Using the spin of an open shell in a 2-RDM bound: 6 electrons in 6 orbitals of triplet para-benzyne with its C6–H10 bond stretched to 1.45 Å

Triplet para-benzyne (C₆H₄, SMILES [c]1cc[c]cc1, with its heavy atoms numbered from the left), with its C6–H10 bond stretched from 1.08 to 1.45 Å. Bond lengths in Å: C4–C5, C1–C6 1.37; C5–C6 1.40. We keep 6 electrons in 6 localized ROHF/6-31G orbitals of the triplet, and freeze the other 34. Filled in the mean field: 1 = σ(C6–H10), 2 = π(C4–C5–C6). Half filled: 3 = sp(C4), 4 = sp(C1). Empty: 5 = π*(C1–C6–C5), 6 = σ*(C6–H10).

H = Σ h_pq E_pq + ½ Σ (pq|rs)(E_pq E_rs − δ_qr E_ps), where E_pq = a_p†a_q + b_p†b_q, and a and b annihilate up and down electrons. Our bounds are for this finite model, defined by these rounded integrals, with h_pq = h_qp, (pq|rs) = (qp|rs) = (rs|pq) and all others zero. Repulsion integrals under 2 were replaced by their mean field. All energies are in millihartree.
h11 = −2068, h22 = −1853, h33 = −1560, h44 = −1553, h55 = −1600, h66 = −1560, h13 = −15, h14 = −10, h16 = −195, h25 = 84, h34 = 21, h36 = −14, h46 = −34
(11|11) = 571, (11|22) = 264, (11|33) = 164, (11|44) = 256, (11|55) = 358, (11|66) = 562, (22|22) = 391, (22|33) = 316, (22|44) = 220, (22|55) = 344, (22|66) = 268, (33|33) = 595, (33|44) = 170, (33|55) = 226, (33|66) = 167, (44|44) = 592, (44|55) = 337, (44|66) = 260, (55|55) = 434, (55|66) = 368, (66|66) = 593
(12|12) = 7, (13|13) = 3, (14|14) = 9, (15|15) = 21, (16|16) = 160, (23|23) = 9, (25|25) = 67, (26|26) = 5, (36|36) = 4, (45|45) = 13, (46|46) = 11, (56|56) = 19
(11|13) = −18, (11|14) = −32, (11|16) = 16, (11|25) = −65, (11|34) = 4, (11|36) = 19, (11|46) = 24, (22|13) = 8, (22|14) = 3, (22|16) = 58, (22|25) = 36, (22|34) = −2, (22|36) = −7, (22|46) = 2, (33|13) = 21, (33|14) = 4, (33|16) = 25, (33|25) = 33, (33|34) = −8, (33|36) = −25, (44|13) = −5, (44|14) = 33, (44|16) = 38, (44|25) = −33, (44|34) = −8, (44|46) = −43, (55|14) = 7, (55|16) = 100, (55|25) = −38, (55|34) = −2, (55|46) = −7, (66|13) = −18, (66|14) = −31, (66|16) = 7, (66|25) = −69, (66|34) = 4, (66|36) = 20, (66|46) = 27
(12|15) = −11, (12|26) = 5, (12|56) = −10, (13|14) = 2, (13|16) = 9, (13|25) = 4, (13|36) = −2, (13|46) = −2, (14|16) = 16, (14|36) = −3, (14|46) = −7, (15|26) = −9, (15|35) = 2, (15|45) = −3, (15|56) = 18, (16|25) = −29, (16|36) = −10, (16|46) = −19, (25|36) = −4, (26|56) = −9, (35|56) = 2, (36|46) = 3, (45|56) = −4

How cheaply can we narrow the window on the energy E of the lowest triplet, and how much comes from its spin alone? The variational 2-RDM (two-electron reduced density matrix) lower bound, or bootstrap, is a semidefinite program. Its unknowns are the one- and two-body moments (expectation values), and it minimizes ⟨H⟩ under conditions that the true state meets. The moments that it finds, the minimizer, need not be those of any state. They can be taken real, and averaged over spin rotations and the changes of orbitals' signs that leave H unchanged. For an open shell, averaging over rotations makes the program smaller but the bound weaker. We start with the sum rules ⟨N⟩ = 6, ⟨E_pq N⟩ = 6⟨E_pq⟩ and ⟨S²⟩ = 2, and with ⟨O†O⟩ ≥ 0 for every O that removes two electrons (the P condition), adds two (Q) or moves one (G). Our plan from the start is to take the state with Sz = S in place of the average over rotations. In the first step we compare that with some cheap conditions, and then we set a target for the gap. At each later step we try further conditions, going on to larger ones, up to a limit, if none gains much. We shortlist them by their results, and from that list keep the cheapest that meets the target, or else the cheapest that gains at least two thirds as much as the best.

For orbital 1, say, α1 = a1†a1, β1 = b1†b1, α1′ = 1 − α1, n1 = E11, m1 = 2 − n1, q1 = n1 − 1, S1 is its spin, and s1 and d1 project on single and double occupation. A configuration lists the number of electrons in each orbital. The upper bound comes from a truncated configuration-interaction (CI) trial state, here CI in the configurations 221100, 021102, 201120, 111111, 121101, 121002, 021201, 211110, 021120, 022101, 120102 and 001122, at −6922.006. Its main configurations, with their weights rounded down, are 221100 96.9%, 021102 2.1%, 201120 0.49%, 111111 0.17%, 121101 0.05%, 121002 0.04%. We build several such states with the help of full CI, which is affordable here, and pick one with a small error. Full CI also guides the search, by showing how much is left to gain. Numbers are computed in floating point unless they are called proved. Proved bounds are rounded outwards. Unproved energies and gains can be off by 1 in their last digit, as we round them so that they add up. Working uses the printed numbers, an expectation value given without working uses the unrounded moments, and a 0 may be a small number rounded.

Step 1. P, Q and G give −6925.033, which leaves a gap of 3.027. We show a few of the moments, rounded, in units of 10⁻⁴. We mostly pick ones that differ a lot from the trial state's, or that a test below depends on.
moment | meaning | trial state | minimizer
d5 | π*(C1–C6–C5) doubly occupied | 52 | 89
S2·S3 | spin correlation of π(C4–C5–C6) and sp(C4) | 0 | 25
S3·S4 | spin correlation of sp(C4) and sp(C1) | 2496 | 2335
S3·S5 | spin correlation of sp(C4) and π*(C1–C6–C5) | 0 | 23
S3·S6 | spin correlation of sp(C4) and σ*(C6–H10) | 2 | 90
S4·S5 | spin correlation of sp(C1) and π*(C1–C6–C5) | 0 | 33
E52² | a pair from π(C4–C5–C6) to π*(C1–C6–C5) | −1413 | −1727
Against the trial state, the minimizer changes the terms of H that move no electrons by +4.00. Among the others, it saves most on moving a pair from π(C4–C5–C6) to π*(C1–C6–C5) (−2.10), then two electrons from σ(C6–H10) and π(C4–C5–C6) to π*(C1–C6–C5) and σ*(C6–H10) (−1.22), then a pair from σ(C6–H10) to π*(C1–C6–C5) (−0.85).

In this step we search separately for inequalities that involve the total spin, and reserve up to two numbered tests for them, even if other kinds of test promise more. To find the other numbered tests, we scan thousands of simple inequalities at the minimizer, and pick a few that it breaks, favouring short ones with a large estimated gain.

(1) Let T = S2 + S5, the spin of π(C4–C5–C6) and π*(C1–C6–C5), and R = S − T. They must couple to spin 1, so T·S = ½(S² + T² − R²) is 0 if T² = 0, and otherwise has these ranges: T² = ¾, −½ to 1; T² = 2, −1 to 2. So 4 T² − 3 T·S ≥ 0.
⟨T²⟩ = ⟨¾ s2 + ¾ s5 + 2 S2·S5⟩ = ¾(38) + ¾(19) + 2(−19) = 4.75
⟨T·R⟩ = ⟨S1·S2 + S2·S3 + S2·S4 + S2·S6 + S1·S5 + S3·S5 + S4·S5 + S5·S6⟩ = −10 + 25 + 21 + 13 + 7 + 23 + 33 + (−8) = 104
With T·S = T² + T·R, ⟨4 T² − 3 T·S⟩ = ⟨T² − 3 T·R⟩ = 4.75 − 3(104) ≈ −307, which is impossible. The trial state gives 52. Mixing in 307/359 ≈ 86% of the trial state would repair it, so alone it can close at most that much of the gap.

(2) While π*(C1–C6–C5) holds one electron, the other orbitals have spin ½ or 3/2, to make 1 in all. Then S5·S = ½(S² + S5² − (S − S5)²) is 1 or −½. So S5·S ≤ s5.
⟨S5·S⟩ = ⟨¾ s5 + S1·S5 + S2·S5 + S3·S5 + S4·S5 + S5·S6⟩ = ¾(19) + 7 + (−19) + 23 + 33 + (−8) ≈ 50
⟨s5 − S5·S⟩ = 19 − 50 = −31, which is impossible. The trial state gives 22.5. So alone it can close at most 31/53.5 ≈ 58% of the gap.

(3) The spin of sp(C1) can couple to π*(C1–C6–C5) only while that holds one electron, and S4·S5 is −¾ in a singlet and ¼ in a triplet. So S4·S5 ≤ ¼ s5.
⟨¼ s5 − S4·S5⟩ = ¼(19) − 33 = −28.25, which is impossible. The trial state gives 5.7. So alone it can close at most 28.25/33.95 ≈ 83% of the gap.

Erdahl's T1 condition is ⟨O†O + OO†⟩ ≥ 0 for any sum O of products of three annihilators. The three-body terms cancel. T2 is like T1, but for products of a creator followed by two annihilators. T2′ extends T2 by letting each of its two squares add its own single annihilators, on any of the same orbitals, to O. Braces limit O to some orbitals. Three sets in braces give the orbitals for each of O's three factors. Doublet or quartet limits O to that spin. We can ask that a few orbitals have a positive reduced density matrix, with only the electron numbers and spins that the other orbitals can complete. Its higher moments are new unknowns, shared with any other condition on those orbitals.
A condition's cost is its number of Lagrange multipliers: one for an equation or inequality, and r(r + 1)/2 for each spin block with r rows, which makes 2034 for P, Q and G. Its least eigenvalue is that of its matrix at the current minimizer, in the moments' units, with a row for each distinct product of operators. Its gain is the rise in the bound when we add it and solve again. A density matrix has a row for each allowed state. Higher moments are chosen to make the least eigenvalue as large as possible, even where kept conditions share them.
Instead of averaging over rotations, we can take the member |ψ⟩ of the multiplet with Sz = S. Its up and down moments are then separate unknowns, the sum rules say that N↑ − 4, N↓ − 2 and S₊ = Σ a_p†b_p annihilate it, and each block has one change in Sz instead of one spin.
To search for good orbitals for a type of condition, we estimate the gains of many choices, solve with up to three of the most promising, and list the best. Other candidates may just take the orbitals of a numbered test. In all we solve with 15 conditions, and list 11.
condition | cost | least eigenvalue | gain
(3) alone | 1 | – | 0.081
(1) alone | 1 | – | 0.056
(2) alone | 1 | – | 0.014
(2) for every choice of orbitals | 6 | – | 0.058
(1) for every choice of orbitals | 15 | – | 0.257
(3) for every choice of orbitals | 30 | – | 0.280
T2′ on {3,5} | 81 | −29 | 0.251
quartet T1 | 210 | −36 | 0.155
density matrix of {1,2,5,6} | 813 | −0.78 | 1.285
T2′ on {1,3,5,6}†{1,2}{2,5,6} | 1695 | −92 | 1.038
P, Q and G for Sz = S | 5772 | – | 1.703
Taking Sz = S gains most in this table, but we put a low cap on the others' cost. Adding all of T1 instead would gain 2.494 at a cost of 2695. As planned, we take Sz = S from now on, and the gap falls to 1.324. We set a target of 0.4.

Step 2. The unit is now 10⁻⁵.
moment | meaning | trial state | minimizer
d5 | π*(C1–C6–C5) doubly occupied | 523 | 677
m1m2 | holes in σ(C6–H10) times holes in π(C4–C5–C6) | 226 | 789
m2n5 | holes in π(C4–C5–C6) times electrons in π*(C1–C6–C5) | 2237 | 2813
α3 − β3 | spin density of sp(C4) | 99964 | 99830
α6 − β6 | spin density of σ*(C6–H10) | 106 | 170

(4) X = α2′ + β2′ − β5 takes integer values, so X(X − 1) ≥ 0.
⟨½X(X − 1)⟩ = ⟨β5 + α2′β2′ − α2′β5 − β2′β5⟩ = 752 + 637 − 663 − 751 = −25, which is impossible. The trial state gives 18.4. So alone it can close at most 25/43.4 ≈ 58% of the gap.

(5) The spin of σ(C6–H10) can couple to π*(C1–C6–C5) only while that holds one electron. So S1·S5 ≤ ¼ s5.
⟨¼ s5 − S1·S5⟩ = ¼(159) − 71 ≈ −31, which is impossible. The trial state gives 13.5.

Spin-resolved P, Q and G count only the part of O|ψ⟩ whose spin equals its Sz = M ≥ 0. With O′ = [S₊, O] and O″ = [S₊, O′], its squared norm is ⟨O†O⟩ − ⟨O′†O′⟩/(2M + 2) + ⟨O″†O″⟩/(2(2M + 2)(2M + 3)).
We solve with 14 conditions, and list 11.
condition | cost | least eigenvalue | gain
(4) alone | 1 | – | 0.019
density matrix of {2,5} | 26 | – | 0.020
(5) for every choice of orbitals | 30 | – | 0.036
T2 on {1,5} | 116 | −21 | 0.005
density matrix of {1,2,5} | 205 | – | 0.395
T1 on {1,5}{5,6}{2,5,6} | 326 | −126 | 0.500
density matrices of all pairs | 390 | – | 0.073
spin-resolved Q | 906 | −3.6 | 0.001
spin-resolved P | 906 | −2.5 | 0.001
T2 on {1,5,6}†{2}{1,2,5,6} | 1020 | −154 | 0.497
spin-resolved G | 3960 | −34 | 0.022
We keep the density matrix of {1,2,5}, and the gap falls to 0.929.

Step 3.
moment | meaning | trial state | minimizer
m1n5 | holes in σ(C6–H10) times electrons in π*(C1–C6–C5) | 299 | 710
m1n6 | holes in σ(C6–H10) times electrons in σ*(C6–H10) | 8970 | 9189
α2 − β2 | spin density of π(C4–C5–C6) | 1 | 78
α3 − β3 | spin density of sp(C4) | 99964 | 99837
E52² | a pair from π(C4–C5–C6) to π*(C1–C6–C5) | −14134 | −14880

(6) This tests the amplitude for moving two electrons from σ(C6–H10) and π*(C1–C6–C5) to π(C4–C5–C6) and σ*(C6–H10) with the T1 operators u = b1a6b6, v = b2b5a6, w = a1b3b6 and x = b1a5b5, writing (u,v) for ⟨u†v + vu†⟩.
(u,u) = ⟨β1α6β6 + β1′α6′β6′⟩ = ⟨β1′ − β1′α6 − β1′β6 + α6β6⟩ = 2474 − 2370 − 2306 + 2224 = 22
(v,v) = ⟨β2β5α6 + β2′β5′α6′⟩ = ⟨β2′ − β2′β5 − β2′α6 + β5α6⟩ = 767 − 689 − 213 + 178 = 43
(w,w) = ⟨α1β3β6 + α1′β3′β6′⟩ = ⟨α1′ − α1′β3 − α1′β6 + β3β6⟩ = 2347 − 30 − 2188 + 12 = 141
(x,x) = ⟨β1α5β5 + β1′α5′β5′⟩ = ⟨β1′ − β1′α5 − β1′β5 + α5β5⟩ = 2474 − 208 − 174 + 632 = 2724
(u,v) = ⟨−b1†b6†b5b2⟩ = −4
(u,w) = ⟨−a6†b1†b3a1⟩ = 38
(u,x) = ⟨a6†b6†b5a5⟩ = 320
(v,w) = 0
(v,x) = ⟨−a6†b2†b1a5⟩ = −417
(w,x) = 0
For O = 4u − 4v − w − x, (O,O) = 16(22) + 16(43) + 141 + 2724 − 32(−4) − 8(38) − 8(320) + 8(0) + 8(−417) + 2(0) = −2167, which is impossible. The trial state gives 444. So alone it can close at most 2167/2611 ≈ 83% of the gap.

We solve with 14 conditions, and list 11.
condition | cost | least eigenvalue | gain
(6) alone | 1 | – | 0.083
(6) with any coefficients | 10 | −64 | 0.088
T2 on {1,2} | 116 | 75 | 0.000
density matrix of {2,5,6} | 205 | – | 0.087
T1 on {1,5}{5,6}{2,5,6} | 326 | −92 | 0.195
density matrices of all pairs | 390 | – | 0.010
T2 on {2,5}†{1,6}{2,5} | 672 | −135 | 0.221
spin-resolved P | 906 | −5.5 | 0.004
spin-resolved Q | 906 | −2.8 | 0.004
T1 on {1,6}{5,6}{1,2,4,5} | 926 | −97 | 0.313
spin-resolved G | 3960 | −60 | 0.025
We keep T2 on {2,5}†{1,6}{2,5}, and the gap falls to 0.708.

Step 4.
moment | meaning | trial state | minimizer
m2q3 | holes in π(C4–C5–C6) times excess electrons in sp(C4) | 0 | 92
α2 − β2 | spin density of π(C4–C5–C6) | 1 | 78
α3 − β3 | spin density of sp(C4) | 99964 | 99850
S3·S5 | spin correlation of sp(C4) and π*(C1–C6–C5) | −3 | −58
E61E52 | electrons from σ(C6–H10) to σ*(C6–H10) and from π(C4–C5–C6) to π*(C1–C6–C5) | 6700 | 7449
Against the trial state, the minimizer changes the terms of H that move no electrons by +1.12. Among the others, it saves most on moving two electrons from σ(C6–H10) and π(C4–C5–C6) to π*(C1–C6–C5) and σ*(C6–H10) (−0.53), then a pair from σ(C6–H10) to π*(C1–C6–C5) (−0.22), then a pair from π(C4–C5–C6) to π*(C1–C6–C5) (−0.22).

(7) This tests the amplitude for moving an electron from sp(C4) to σ*(C6–H10) with the T1 operators u = a2a3b3, v = b1a3a5 and w = a2a3b6.
(u,u) = ⟨α2α3β3 + α2′α3′β3′⟩ = ⟨α2′ − α2′α3 − α2′β3 + α3β3⟩ = 671 − 668 − 49 + 45 = −1, which is already impossible
(v,v) = ⟨β1α3α5 + β1′α3′α5′⟩ = ⟨β1′ − β1′α3 − β1′α5 + α3α5⟩ = 2459 − 2403 − 199 + 729 = 586
(w,w) = ⟨α2α3β6 + α2′α3′β6′⟩ = ⟨α2′ − α2′α3 − α2′β6 + α3β6⟩ = 671 − 668 − 88 + 2275 = 2190
(u,v) = ⟨−a5†b1†b3a2⟩ = −61
(u,w) = ⟨−b6†b3α2′ + b6†b3α3⟩ = −(−15) + 183 = 198
(v,w) = ⟨−a2†b6†b1a5⟩ = 219
For O = 9u + v − w, (O,O) = 81(−1) + 586 + 2190 + 18(−61) − 18(198) − 2(219) = −2405, which is impossible. The trial state gives 538. So alone it can close at most 2405/2943 ≈ 82% of the gap.

We solve with 14 conditions, and list 10.
condition | cost | least eigenvalue | gain
(7) alone | 1 | – | 0.024
(7) with any coefficients | 6 | −29 | 0.024
T2 on {1,2} | 116 | 71 | 0.000
density matrix of {1,5,6} | 205 | – | 0.060
T1 on {1,5}{5,6}{1,3,6} | 400 | −39 | 0.059
spin-resolved Q | 906 | −4.6 | 0.003
spin-resolved P | 906 | −7.6 | 0.002
T1 on {1,6}{5,6}{1,2,4,5} | 926 | −46 | 0.138
T2 on {5,6}†{1,2}{2,5,6} | 1166 | −35 | 0.028
spin-resolved G | 3960 | −16 | 0.015
We keep T1 on {1,6}{5,6}{1,2,4,5}, and the gap falls to 0.570.

Step 5.
moment | meaning | trial state | minimizer
m2q3 | holes in π(C4–C5–C6) times excess electrons in sp(C4) | 0 | 68
α3 − β3 | spin density of sp(C4) | 99964 | 99860
α4 − β4 | spin density of sp(C1) | 99844 | 99778
S3·S5 | spin correlation of sp(C4) and π*(C1–C6–C5) | −3 | −51
E61E52 | electrons from σ(C6–H10) to σ*(C6–H10) and from π(C4–C5–C6) to π*(C1–C6–C5) | 6700 | 7244

(8) This tests the amplitude for moving an electron from sp(C4) to σ*(C6–H10) with the T1 operators u = a2a3b3 and v = a2a3b6.
(u,u) = ⟨α2α3β3 + α2′α3′β3′⟩ = ⟨α2′ − α2′α3 − α2′β3 + α3β3⟩ = 660 − 657 − 40 + 42 = 5
(v,v) = ⟨α2α3β6 + α2′α3′β6′⟩ = ⟨α2′ − α2′α3 − α2′β6 + α3β6⟩ = 660 − 657 − 69 + 2279 = 2213
(u,v) = ⟨−b6†b3α2′ + b6†b3α3⟩ = −(−21) + 216 = 237
For O = 9u − v, (O,O) = 81(5) + 2213 − 18(237) = −1648, which is impossible. The trial state gives 205.

We solve with 20 conditions, and list 12. From a long list like this one we also drop some at random, but never the best of all.
condition | cost | least eigenvalue | gain
(8) with any coefficients | 3 | −20 | 0.011
T2 on {1,2} | 116 | 68 | 0.000
density matrix of {1,3,6} | 205 | – | 0.016
density matrices of all pairs | 390 | – | 0.001
density matrices of {1,2,4}, {1,3,4}, {1,3,6} and {1,4,6} | 820 | – | 0.060
spin-resolved P | 906 | −5.1 | 0.003
spin-resolved Q | 906 | −3.8 | 0.002
T1 on {1}{1,2,5,6}{2,3,4,5,6} | 1350 | −31 | 0.091
T1 on {1,3,4,5,6} | 2660 | −33 | 0.162
T2 on {1,3,4,5,6}†{2,5}{2,5,6} | 3320 | −24 | 0.027
T2 on {1,2,4,5,6}†{2,5}{2,5,6} | 3320 | −24 | 0.027
spin-resolved G | 3960 | −14 | 0.015
We keep T1 on {1,3,4,5,6}, and the gap falls to 0.408.

Step 6.
moment | meaning | trial state | minimizer
m2q3 | holes in π(C4–C5–C6) times excess electrons in sp(C4) | 0 | 35
α2 − β2 | spin density of π(C4–C5–C6) | 1 | 32
α3 − β3 | spin density of sp(C4) | 99964 | 99913
S4·S5 | spin correlation of sp(C1) and π*(C1–C6–C5) | −1 | 25
E61E52 | electrons from σ(C6–H10) to σ*(C6–H10) and from π(C4–C5–C6) to π*(C1–C6–C5) | 6700 | 7174

(9) This tests the amplitude for moving an electron from sp(C4) to σ*(C6–H10) with the T1 operators u = a2a3b3, v = a3b3a5, w = b1a3a5 and x = a2a3b6.
(u,u) = ⟨α2α3β3 + α2′α3′β3′⟩ = ⟨α2′ − α2′α3 − α2′β3 + α3β3⟩ = 17
(v,v) = ⟨α3β3α5 + α3′β3′α5′⟩ = ⟨1 − α3 − β3 − α5 + α3β3 + α3α5 + β3α5⟩ = 27
(w,w) = ⟨β1α3α5 + β1′α3′α5′⟩ = ⟨β1′ − β1′α3 − β1′α5 + α3α5⟩ = 594
(x,x) = ⟨α2α3β6 + α2′α3′β6′⟩ = ⟨α2′ − α2′α3 − α2′β6 + α3β6⟩ = 2210
(u,v) = ⟨−a5†a2 + a5†a2α3 + a5†a2β3⟩ = −5
(u,w) = ⟨−a5†b1†b3a2⟩ = −38
(u,x) = ⟨−b6†b3α2′ + b6†b3α3⟩ = 201
(v,w) = ⟨b3†b1 − b3†b1α3 − b3†b1α5⟩ = −44
(v,x) = ⟨a5†b3†b6a2⟩ = −1
(w,x) = ⟨−a2†b6†b1a5⟩ = 231
For O = 9u + 2v + w − x, (O,O) = 81(17) + 4(27) + 594 + 2210 + 36(−5) + 18(−38) − 18(201) + 4(−44) − 4(−1) − 2(231) = −827, which is impossible. The trial state gives 599. So alone it can close at most 827/1426 ≈ 58% of the gap.

We solve with 12 conditions, and list 9.
condition | cost | least eigenvalue | gain
(9) alone | 1 | – | 0.005
T1 on {1,3}{2,5}{3,6} | 462 | −14 | 0.021
T1 on {2,5}{1,3,6}{1,3,6} | 642 | −16 | 0.039
spin-resolved P | 906 | −1.9 | 0.001
spin-resolved Q | 906 | −2.0 | 0.002
T1 on {1}{1,2,5,6}{2,3,4,5,6} | 1350 | −8.3 | 0.008
T2 on {1,3,6} | 1422 | −1.6 | 0.000
T2 on {1,2,4,5,6}†{2,5}{1,2,5} | 3320 | −11 | 0.006
spin-resolved G | 3960 | −4.3 | 0.006
The last addition has cut the gain of T1 on {1}{1,2,5,6}{2,3,4,5,6} from 0.091 to 0.008. We keep T1 on {1,3}{2,5}{3,6}, and the gap falls to 0.387.

That meets the target. All three spin-resolved conditions, in place of our additions, would leave 1.300. Leaving out each addition in turn would lose 0.022, 0.034, 0.014, 0.123 and 0.021. For comparison, P, Q and G for Sz = S would leave 0.255 with all of T1 at a cost of 8610, or 0.206 with all of T2′ at a cost of 109632.

For the conditions that we kept, the Lagrange multipliers write H as a constant plus terms with nonnegative expectation values (a sum-of-squares certificate, too long to print). Rounding them and the trial state, checking in exact arithmetic and rounding the result outwards proves −6922.393 ≤ E ≤ −6922.005.
Evaluating the certificate in the trial state shows where the remaining gap is, rounded so as to add up: 0.023 in P, 0.011 in Q, 0.223 in G, 0.001 in the density matrix of {1,2,5}, 0.017 in T2 on {2,5}†{1,6}{2,5}, 0.010 in T1 on {1,6}{5,6}{1,2,4,5}, 0.075 in T1 on {1,3,4,5,6} and 0.027 in T1 on {1,3}{2,5}{3,6}. Full CI gives −6922.209, so 0.203 of the gap is the trial state's own error.